Which solvable potential comes closest to a Klapisch-type model potential?

In the continuum in three dimensions, H = −½∇² + V(r) in atomic units, with V(r) = −(1 + 18e^(−4r) + 10r e^(−2r))/r. With n radial nodes, bound the levels (n = 0, ℓ = 0), (n = 0, ℓ = 1), (n = 0, ℓ = 2) and (n = 1, ℓ = 1) by pointwise comparison with solvable potentials. Errors, in brackets, are relative to the binding energy.

Bounds are rounded outwards (lower ones down, upper ones up). Errors and the gap come from the printed numbers.

Let U be V plus the centrifugal term. If U − W ≥ c everywhere, min–max puts each level above c plus W's level, and U − W ≤ c puts it below. Each c is proved in interval arithmetic, for rounded parameters. Only some of the forms tried are listed. On each side the last is the best, leaving aside any that barely improves on a simpler one. Errors are measured from the middle of the node count's interval.

For n = 0, ℓ = 0, U = −(1 + 18e^(−4r) + 10r e^(−2r))/r, and a validated node count gives −127.134 < E < −127.133.
- The Coulomb form, W = ½[s(s − 1)/r² − b/r], has the level ½[−b²/(2n + 2s)²]. With s = 1 and b = 38: W = −19/r and U − W ≥ 0, tightest at r = ∞. Adding ½[−(38/2)²] ≈ −180.5 gives E ≥ −181 (42%).
- Kratzer, with s = 0.92 and b = 32.1: W = −0.0368/r² − 16.05/r and U − W ≥ −0.2, tightest at r ≈ 0.026 and ∞. Adding ½[−(32.1/1.84)²] ≈ −152.2 gives E ≥ −153 (20%).
- The Eckart form, W = ½[s(s − 1)α²/sinh²(αr) − bα coth(αr)], has the level ½[−b²/(2n + 2s)² − α²(n + s)²] if b > 2α(n + s)². With α = 3.9, s = 1 and b = 38: W = −74.1 coth(3.9r) and U − W ≥ 60.689, tightest at r ≈ 0.11. Adding ½[−(38/2)² − 3.9²] ≈ −188.105 gives E ≥ −127.42 (0.23%).
- Coulomb, with s = 1 and b = 37.4: W = −18.7/r and U − W ≤ 50.23, tightest at r ≈ 0.053. Adding ½[−(37.4/2)²] ≈ −174.85 gives E ≤ −124.6 (2.0%).
- Eckart, with α = 3, s = 1 and b = 37.8: W = −56.7 coth(3r) and U − W ≤ 57.09, tightest at r ≈ 0.043. Adding ½[−(37.8/2)² − 3²] ≈ −183.11 gives E ≤ −126.0 (0.89%).
- From above, the search found no gain from moving s away from 1 in the Coulomb form.
The gap is 1.1%. This is how far the two best curves lie from U:
r | 0.015 | 0.036 | 0.072 | 0.13 | 0.21
probability inside r | 2% | 15% | 50% | 86% | 98%
Eckart, below | 0.93 | 0.53 | 0.11 | 0.06 | 0.83
Eckart, above | 2.73 | 0.08 | 0.51 | 2.13 | 3.82

For n = 0, ℓ = 1, U = −(1 + 18e^(−4r) + 10r e^(−2r))/r + 1/r², and a validated node count gives −7.431 < E < −7.430.
- Eckart, with α = 2.9, s = 1.95 and b = 34.2: W = 7.7897625/sinh²(2.9r) − 49.59 coth(2.9r) and U − W ≥ 46.804, tightest at r ≈ 0.11 and 0.39. Adding ½[−(34.2/3.9)² − 5.655²] ≈ −54.439 gives E ≥ −7.64 (2.8%).
- Coulomb, with s = 2 and b = 28.9: W = 1/r² − 14.45/r and U − W ≤ 21.352, tightest at r ≈ 0.28. Adding ½[−(28.9/4)²] ≈ −26.100 gives E ≤ −4.74 (36%).
- Eckart, with α = 2.5, s = 2 and b = 34.5: W = 6.25/sinh²(2.5r) − 43.125 coth(2.5r) and U − W ≤ 43.201, tightest at r ≈ 0.22 and ∞. Adding ½[−(34.5/4)² − 5²] ≈ −49.695 gives E ≤ −6.49 (13%).

For n = 0, ℓ = 2, U = −(1 + 18e^(−4r) + 10r e^(−2r))/r + 3/r², and a validated node count gives −0.05656 < E < −0.05655.
- Kratzer, with s = 1.67 and b = 0.749: W = 0.55945/r² − 0.3745/r and U − W ≥ −0.04008, tightest at r ≈ 0.50 and 7.8. Adding ½[−(0.749/3.34)²] ≈ −0.02514 gives E ≥ −0.0653 (15%).
- The Morse form, W = ½[α²b²(e^(−2α(r − s)) − 2e^(−α(r − s)))], has the level ½[−α²(b − n − ½)²] if b > n + ½, on the whole line, which only lowers it. With α = 0.25, s = 6.12 and b = 1.09: W = 0.037128125[e^(−0.5(r − 6.12)) − 2e^(−0.25(r − 6.12))] and U − W ≥ −0.04745, tightest at r ≈ 4.5 and 11. Adding ½[−(0.25·0.59)²] ≈ −0.01088 gives E ≥ −0.0584 (3.3%).
- The oscillator form, W = ½[s(s − 1)/r² + b²r²], has the level ½[b(4n + 2s + 1)]. With s = 3 and b = 0.0231: W = 3/r² + 0.000266805r² and U − W ≤ −0.12166, tightest at r ≈ 12. Adding ½[0.0231·7] ≈ 0.08085 gives E ≤ −0.0408 (28%).
- Coulomb, with s = 3 and b = 2: W = 3/r² − 1/r and U − W ≤ 0, tightest at r = ∞. Adding ½[−(2/6)²] ≈ −0.05556 gives E ≤ −0.0555 (1.9%).

For n = 1, ℓ = 1, U = −(1 + 18e^(−4r) + 10r e^(−2r))/r + 1/r², and a validated node count gives −0.2632 < E < −0.2631.
- Eckart, with α = 1.4, s = 1.59 and b = 20.8: W = 0.919338/sinh²(1.4r) − 14.56 coth(1.4r) and U − W ≥ 14.1902, tightest at r ≈ 1.6. Adding ½[−(20.8/5.18)² − 3.626²] ≈ −14.6358 gives E ≥ −0.446 (69%).
- Coulomb, with s = 2 and b = 2: W = 1/r² − 1/r and U − W ≤ 0, tightest at r = ∞. Adding ½[−(2/6)²] ≈ −0.0556 gives E ≤ −0.055 (79%).

By these comparisons, the step from (n = 1, ℓ = 1) up to (n = 0, ℓ = 2) is between −0.01 and 0.40, which leaves their order open.